Ground-state bootstrap of a loop of three Josephson junctions

Superconducting islands 1 and 2 and the ground, 0, are joined by the junctions 1–0, 1–2 (flux phase π) and 2–0 (area 0.5). A junction of the default area, 1, has capacitance C and Josephson energy 2, in units of e²/2C. A further capacitance C joins 1–2. H = 4nᵀc⁻¹n + V, where c is the capacitance matrix in units of C, nⱼ = −i ∂/∂φⱼ counts Cooper pairs, with no cut-off, and
  V = −2 cos φ₁ − cos φ₂ + 2 cos(φ₁ − φ₂).
Bound the ground energy E₀ on both sides.

Bounds, including derived ones, are rounded outwards (lower ones down, upper ones up). Gaps and growth factors come from the printed numbers.

Here c = [3, −2; −2, 2.5], so the charging energy is (20n₁² + 32n₁n₂ + 24n₂²)/7. The ground state is invariant under (φ₁, φ₂) → (−φ₁, −φ₂). For an angle θ, write i[H, θ] = 2κm with [θ, m] = i, and V′ = i[m, V]. The stationarity of m sin tθ is the recursion 2κt⟨m cos tθ m⟩ = ⟨V′ sin tθ⟩ − ½κt³⟨cos tθ⟩. For instance, at t = 1:
  θ = φ₁: κ = 20/7, m = n₁ + 0.8n₂, V′ = 2 sin φ₁ + 0.8 sin φ₂ − 0.4 sin(φ₁ − φ₂)
    ⟨m cos θ m⟩ = 0.175 − 0.25⟨cos φ₁⟩ − 0.035⟨cos φ₂⟩ − 0.175⟨cos 2φ₁⟩ − 0.07⟨cos(φ₁ + φ₂)⟩ + 0.07⟨cos(φ₁ − φ₂)⟩ + 0.035⟨cos(2φ₁ − φ₂)⟩
  θ = φ₁ − φ₂: κ = 12/7, m = (n₁ − 2n₂)/3, V′ = (2 sin φ₁ − 2 sin φ₂ − 6 sin(φ₁ − φ₂))/3
    ⟨m cos θ m⟩ = (−21 + 7⟨cos φ₁⟩ + 7⟨cos φ₂⟩ − 18⟨cos(φ₁ − φ₂)⟩ − 7⟨cos(2φ₁ − φ₂)⟩ − 7⟨cos(φ₁ − 2φ₂)⟩ + 21⟨cos(2φ₁ − 2φ₂)⟩)/72
  θ = φ₂: κ = 24/7, m = (2n₁ + 3n₂)/3, V′ = (4 sin φ₁ + 3 sin φ₂ + 2 sin(φ₁ − φ₂))/3
    ⟨m cos θ m⟩ = (21 − 14⟨cos φ₁⟩ − 72⟨cos φ₂⟩ − 28⟨cos(φ₁ + φ₂)⟩ + 28⟨cos(φ₁ − φ₂)⟩ − 21⟨cos 2φ₂⟩ + 14⟨cos(φ₁ − 2φ₂)⟩)/288

For a real periodic F, H is the local energy ε = (H exp F)/exp F plus a positive form in the operators ∂ⱼ − ∂ⱼF. Take
  F = 0.42 cos φ₁ + 0.15 cos φ₂ − 0.57 cos(φ₁ − φ₂)
  ∂₁F = −0.42 sin φ₁ + 0.57 sin(φ₁ − φ₂)
  ∂₂F = −0.15 sin φ₂ − 0.57 sin(φ₁ − φ₂)
  ε = (−19917 − 24580 cos φ₁ − 12212 cos φ₂ + 8820 cos 2φ₁ + 5040 cos(φ₁ + φ₂) + 30760 cos(φ₁ − φ₂) + 1350 cos 2φ₂ − 4788 cos(2φ₁ − φ₂) − 3420 cos(φ₁ − 2φ₂) + 9747 cos(2φ₁ − 2φ₂))/35000
A sum of squares proves ε ≥ −1.48, so E₀ ≥ −1.48. With more harmonics,
  F = 0.49 cos φ₁ + 0.15 cos φ₂ − 0.02 cos 2φ₁ − 0.7 cos(φ₁ − φ₂) − 0.03 cos(2φ₁ − 2φ₂)
  ε = (−28243 − 14840 cos φ₁ − 10140 cos φ₂ + 4005 cos 2φ₁ + 5320 cos(φ₁ + φ₂) + 19600 cos(φ₁ − φ₂) + 1302 cos 2φ₂ − 1960 cos 3φ₁ − 480 cos(2φ₁ + φ₂) − 6020 cos(2φ₁ − φ₂) − 3612 cos(φ₁ − 2φ₂) + 80 cos 4φ₁ + 560 cos(3φ₁ − φ₂) + 7500 cos(2φ₁ − 2φ₂) − 588 cos(3φ₁ − 2φ₂) − 360 cos(2φ₁ − 3φ₂) + 48 cos(4φ₁ − 2φ₂) + 2520 cos(3φ₁ − 3φ₂) + 108 cos(4φ₁ − 4φ₂))/35000
Now ε ≥ −1.35, so E₀ ≥ −1.35.

At level L, an operator O combines products of up to L of V's exponentials, and of up to L − 1 with one nⱼ. Every state has ⟨O†O⟩ ≥ 0, and the ground state is stationary and has ⟨O†[H, O]⟩ ≥ 0 too. The least and greatest ⟨H⟩ that they allow bound E₀, by exactly checked semidefinite duals. The gap is from the lower bound to the best trial energy, relative to the energy gained from V, −E₀ ≈ 1.17.

L | operators | lower, from ⟨O†O⟩ alone | lower | upper | gap | seconds
1 | 9 | −1.479 | −1.318 | none | 0.13 | 0.08
2 | 33 | −1.189 | −1.16716 | −0.432 | 8.0×10⁻⁴ | 0.4
3 | 75 | −1.1682 | −1.16622781 | −0.733 | 8.0×10⁻⁷ | 4

Trial states give E₀ ≤ −0.594 (a product state) and E₀ ≤ −1.16622687 (all |nⱼ| ≤ 15). The bootstrap's upper bound can't pass about −0.82, the ground energy with n shifted by (0, 0.5), whose commutators are the same. With constraints left out at level 2:

restriction | lower | distance from the best trial energy grows by
only multiples of one term's angle | −1.1685 | ×2.4
⟨O†[H, O]⟩ ≥ 0 only at level 1, stationarity kept | −1.187 | ×22
no product of two exponentials | −1.199 | ×35
no new operator uses φ₁ | −1.197 | ×33
no new operator uses φ₂ | −1.1728 | ×7.0

The constraints bound other means too. The last two columns are uncertified.

mean of | certified at level 2, with ⟨H⟩ ≤ the trial energy | an optimum of ⟨O†O⟩ ≥ 0 at level 1 | product state
cos φ₁ | [0.384, 0.406] | 0.49 | 0.52
cos(φ₁ − φ₂) | [−0.588, −0.564] | −0.60 | −0.0061
cos φ₂ | [−0.151, −0.131] | −0.16 | −0.012
n₁² | [0.310, 0.332] | 0.27 | 0.16
n₁n₂ | [−0.230, −0.209] | −0.17 | 0 within 10⁻⁴
n₂² | [0.200, 0.221] | 0.16 | 0 within 10⁻⁴

The mean of −cos φ₂ is provably positive, so that term is frustrated. O = −0.4 sin φ₁ + 0.2 sin φ₂ − sin(φ₁ − φ₂) has zero mean, ⟨O[H, O]⟩ ≤ 1.405 and ⟨O²⟩ ≥ 0.687, so E₁ − E₀ ≤ 2.046 (diagonalization gives 1.847). With a flux phase of 0 on junction 1–2 instead, level 2 and a trial state put E₀ in [−1.8947, −1.8909], lower by at least 0.724. With a flux phase of π/2 on junction 1–2 instead, level 2 and a trial state put E₀ in [−1.5850, −1.5826], lower by at least 0.416. Second-order perturbation theory gives −2.013, which is provably too low.